A conformal image of the disc, of degree 6

The region is the image of |z| < 1 under f = z + z²/2 + 2z³/9 + z⁴/6 + 2z⁵/15 + z⁶/18. Bound the lowest eigenvalue λ of the continuum −∇² with a hard wall.

Bounds are rounded outwards (lower ones down, upper ones up). Gaps and percentages come from the printed bounds.

Here f′ = 1 + z + 2z²/3 + 2z³/3 + 2z⁴/3 + z⁵/3. As (1 − z)f′ = 1 − z²/3 − z⁵/3 − z⁶/3 has a positive real part, f is close-to-convex and so one-to-one (Kaplan). Pulled back to the disc, with z = r exp(iθ), the problem is −∇²ψ = λ|f′|²ψ. The area is π(1 + 1/2 + 4/27 + 1/9 + 4/45 + 1/54) ≤ 1.86667π, so with j = 2.4048255…, Faber–Krahn gives λ ≥ j²/1.86667 ≥ 3.098. The trial state 1 − r² gives λ ≤ 1/(1/6 + 1/24 + 1/135 + 1/270 + 2/945 + 1/3024) ≤ 4.507. The torsion function solves −∇²w₁ = |f′|² term by term:

source | term of w₁ | ∫source×w₁/π
1 | (1 − r²)/4 | 281/1512
r² | (1 − r⁴)/16 | 0.06519
4r⁴/9 | (1 − r⁶)/81 | 0.01495
4r⁶/9 | (1 − r⁸)/144 | 0.00917
4r⁸/9 | (1 − r¹⁰)/225 | 0.00621
r¹⁰/9 | (1 − r¹²)/1296 | 0.00112
2r × cos θ | (r − r³)/4 × cos θ | 25/378
4r³/3 × cos θ | (r − r⁵)/18 × cos θ | 194/8505
8r⁵/9 × cos θ | (r − r⁷)/54 × cos θ | 0.00934
8r⁷/9 × cos θ | (r − r⁹)/90 × cos θ | 0.00634
4r⁹/9 × cos θ | (r − r¹¹)/270 × cos θ | 0.00229
4r²/3 × cos 2θ | (r² − r⁴)/9 × cos 2θ | 103/8505
4r⁴/3 × cos 2θ | (r² − r⁶)/24 × cos 2θ | 0.00746
8r⁶/9 × cos 2θ | 2(r² − r⁸)/135 × cos 2θ | 0.00338
4r⁸/9 × cos 2θ | (r² − r¹⁰)/216 × cos 2θ | 0.00123
4r³/3 × cos 3θ | (r³ − r⁵)/12 × cos 3θ | 23/4536
4r⁵/3 × cos 3θ | (r³ − r⁷)/30 × cos 3θ | 0.00343
4r⁷/9 × cos 3θ | (r³ − r⁹)/162 × cos 3θ | 0.00083
4r⁴/3 × cos 4θ | (r⁴ − r⁶)/15 × cos 4θ | 19/9450
2r⁶/3 × cos 4θ | (r⁴ − r⁸)/72 × cos 4θ | 0.00072
2r⁵/3 × cos 5θ | (r⁵ − r⁷)/36 × cos 5θ | 1/4536

The last column adds up to m₁ ≤ 0.42587. The disc with the same torsional rigidity πm₁ has a lower level (Kohler-Jobin), so λ ≥ j²/√(8m₁) ≥ 3.1331. Iterate −∇²wₙ₊₁ = |f′|²wₙ exactly, with mₙ = ∫|f′|²wₙ/π and m₀ = area/π. Then wₙ has the energy m₂ₙ₋₁/m₂ₙ, an upper bound, and the variance m₂ₙ₋₂/m₂ₙ − (m₂ₙ₋₁/m₂ₙ)². From below, Payne–Rayner's (∫ψ)² ≥ (4π/λ)∫ψ² gives λ²ⁿ⁺¹ ≥ 4/m₂ₙ, and Temple can use λ₂ ≥ 6.19, twice Faber–Krahn's bound (Krahn–Szegő).

n | m₂ₙ₋₁ | m₂ₙ | variance | Payne–Rayner | Temple | upper | Temple's gap/upper | time so far
1 | 0.4258668 | 0.1302606 | 3.642 | 3.1314 | 2.022 | 3.270 | 38% | 5 ms
2 | 0.04113025 | 0.01305429 | 0.0514 | 3.1423 | 3.133 | 3.1508 | 0.56% | 20 ms
3 | 0.004147163 | 0.001317727 | 0.00174 | 3.1438 | 3.14663 | 3.14721 | 0.018% | 70 ms

The best mixtures of the first two, three and four iterates put λ in [3.1396, 3.1477], [3.147058, 3.147080] and [3.147078, 3.147079]. Against the last upper bound, Faber–Krahn is 1.6% too low, and Kohler-Jobin 0.44%.